An acceptor in a spherical valence band

The Luttinger parameters are γ₁ = 1 and γ₂ = γ₃ = 0.1. With spin-3/2 matrices J, in effective atomic units, H = 0.625p² − 0.1(p·J)² − 1/r. Enclose E, the second level with total angular momentum F = 3/2 and odd parity, in the 3D continuum.

Bounds are rounded outwards (lower ones down, upper ones up), and each ε up to which W ≥ 0 is proved is rounded down. Gaps and percentages come from the printed numbers.

The bands' inverse masses are 0.8 and 1.2. The kinetic energy is ½p·Gp for a 12×12 matrix G, whose symmetric choice has eigenvalues 0.6 (×4), 1.1 (×6) and 1.5 (×2). The momenta commute, so 0.2iε_abc J_c can be added to G_ab for free, which makes them 0.8 (×10) and 2 (×2).

The kinetic energy is at least 0.4p², and the sector's second Coulomb level has n = 3, so E ≥ −1/(2·0.8·3²) ≥ −0.06945.

To prove E ≥ ε, show that H − ε has at most one negative eigenvalue. For a share t of the kinetic energy, write H − ε = [t(p² + λ²)/2 − 1/r] + W. The bracket is diagonal in the Sturmians, which are Coulomb functions with the common exponent λ and ⟨1/r⟩ = 1. Its entries are tλn − 1, with n = radial nodes + ℓ + 1, so only the first few are negative. W is a sum of squares ‖Xψ‖². Projecting each Xψ on a few Sturmians can only lower it, and leaves a finite matrix (Bazley–Fox).

Take t = 0.79, λ = 0.42 and ε = −0.06968, so that W = ½p·(G − 0.79)p + 0.000002. Drop the last term, which is positive. Let c₁ to c₈ be ψ's coefficients on (nℓ) = 2p, 3p, 4p, 4f, 5p, 5f, 6p, 6f. The bracket is nonnegative on all others, and on these it gives
  −0.3364c₁² − 0.0046c₂² + 0.3272c₃² + 0.3272c₄² + 0.659c₅² + 0.659c₆² + 0.9908c₇² + 0.9908c₈².
Projected on n ≤ 5, the term in p·(G − t)p adds
  0.02065(c₁ + (27/59)c₂ − (2√10/59)c₃ + 3.368c₄ − (5√5/59)c₅ + 1.489c₆ − (√35/59)c₇ + 0.6316c₈)²
  + 0.02403(c₂ + (13√10/90)c₃ − 0.2392c₄ − (5√5/27)c₅ + 3.253c₆ − (√35/27)c₇ + (2√210/21)c₈)²
  + 0.02275(c₃ − (4√21/35)c₄ + (2√2/39)c₅ − 0.05697c₆ − (5√14/39)c₇ + (60√21/91)c₈)²
  + 0.06840(c₄ + 0.3312c₆ − (1/95)c₈)²
  + 0.003769(c₅ − (6√21/35)c₆ + (2√7/7)c₇ − (9√42/35)c₈)²
  + 0.07260(c₆ + (√2/3)c₈)²
  + 0.001050(c₇)²
  + 0.05607(c₈)².
The sum has the diagonal −0.316, 0.0238, 0.355, 0.637, 0.668, 1.04, 1.00, 1.34. Eliminating c₈ down to c₁ gives the pivots 1.34, 0.999, 1.02, 0.666, 0.626, 0.349, 0.014, −0.325. With only one negative pivot, E ≥ −0.06968.

Now every square is projected on n ≤ N + 1. The upper bound is Rayleigh–Ritz's on n ≤ N, with its own λ, and both are checked in interval arithmetic.
N | functions | λ | t | lower | upper | gap/binding | seconds, given λ
3 | 2 | 0.4 | 0.798 | −0.06799 | −0.0661 | 0.028 | 0.08
4 | 4 | 0.4 | 0.798 | −0.06770 | −0.0664 | 0.019 | 0.1
6 | 8 | 0.4 | 0.798 | −0.067522 | −0.067421 | 0.0015 | 0.08
8 | 12 | 0.4 | 0.798 | −0.067488 | −0.0674628 | 3.7e-4 | 0.08
11 | 18 | 0.4 | 0.798 | −0.0674747 | −0.06746947 | 7.8e-5 | 0.1
15 | 26 | 0.4 | 0.798 | −0.0674712 | −0.06746992 | 1.9e-5 | 0.1
21 | 38 | 0.4 | 0.798 | −0.06747024 | −0.067469953 | 4.3e-6 | 0.1
29 | 54 | 0.4 | 0.798 | −0.067470019 | −0.067469956 | 9.3e-7 | 0.2
The binding energy obeys 0.067469956 ≤ −E ≤ 0.067470019, and relative gaps use its lower end. The earlier lower bounds fall short of the best upper one by 2.9% (heaviest mass) and 3.3% (the worked projection).

At N = 15 and λ = 0.4, a small t leaves more Sturmians with tλn < 1, and a large t makes W ≥ 0 fail sooner:
t | 1/(tλ) | W ≥ 0 is proved up to ε = | lower
0.08 | 31.3 | −0.00640 | none found
0.2 | 12.5 | −0.01600 | −0.067530
0.4 | 6.25 | −0.03200 | −0.067496
0.79 | 3.16 | −0.06320 | −0.0674715
0.798 | 3.13 | −0.06384 | −0.0674712

The best Ritz function's moments (uncertified) are ⟨1/r⟩ ≈ 0.135, ⟨r⟩ ≈ 10.3 and ⟨p²⟩ ≈ 0.166. The weights of ℓ = 1 and 3 are 0.9920 and 0.0080.

Other levels, bounded the same way:
sector | level | lower | upper | level − E ≥ | ≤
F = 3/2, even | 1 | −0.518721 | −0.518710 | −0.451252 | −0.451239
F = 5/2, odd | 1 | −0.125687 | −0.125683 | −0.058218 | −0.058212
F = 5/2, even | 1 | −0.066450 | −0.066444 | 0.001019 | 0.001027
F = 3/2, odd | 1 | −0.151201 | −0.151198 | −0.083732 | −0.083727

Varying a factor on γ₂ and γ₃:
factor | binding at least | at most
0.3 | 0.058473 | 0.058477
0.6 | 0.061920 | 0.061926
0.9 | 0.065968 | 0.065973
1 | 0.067469 | 0.067471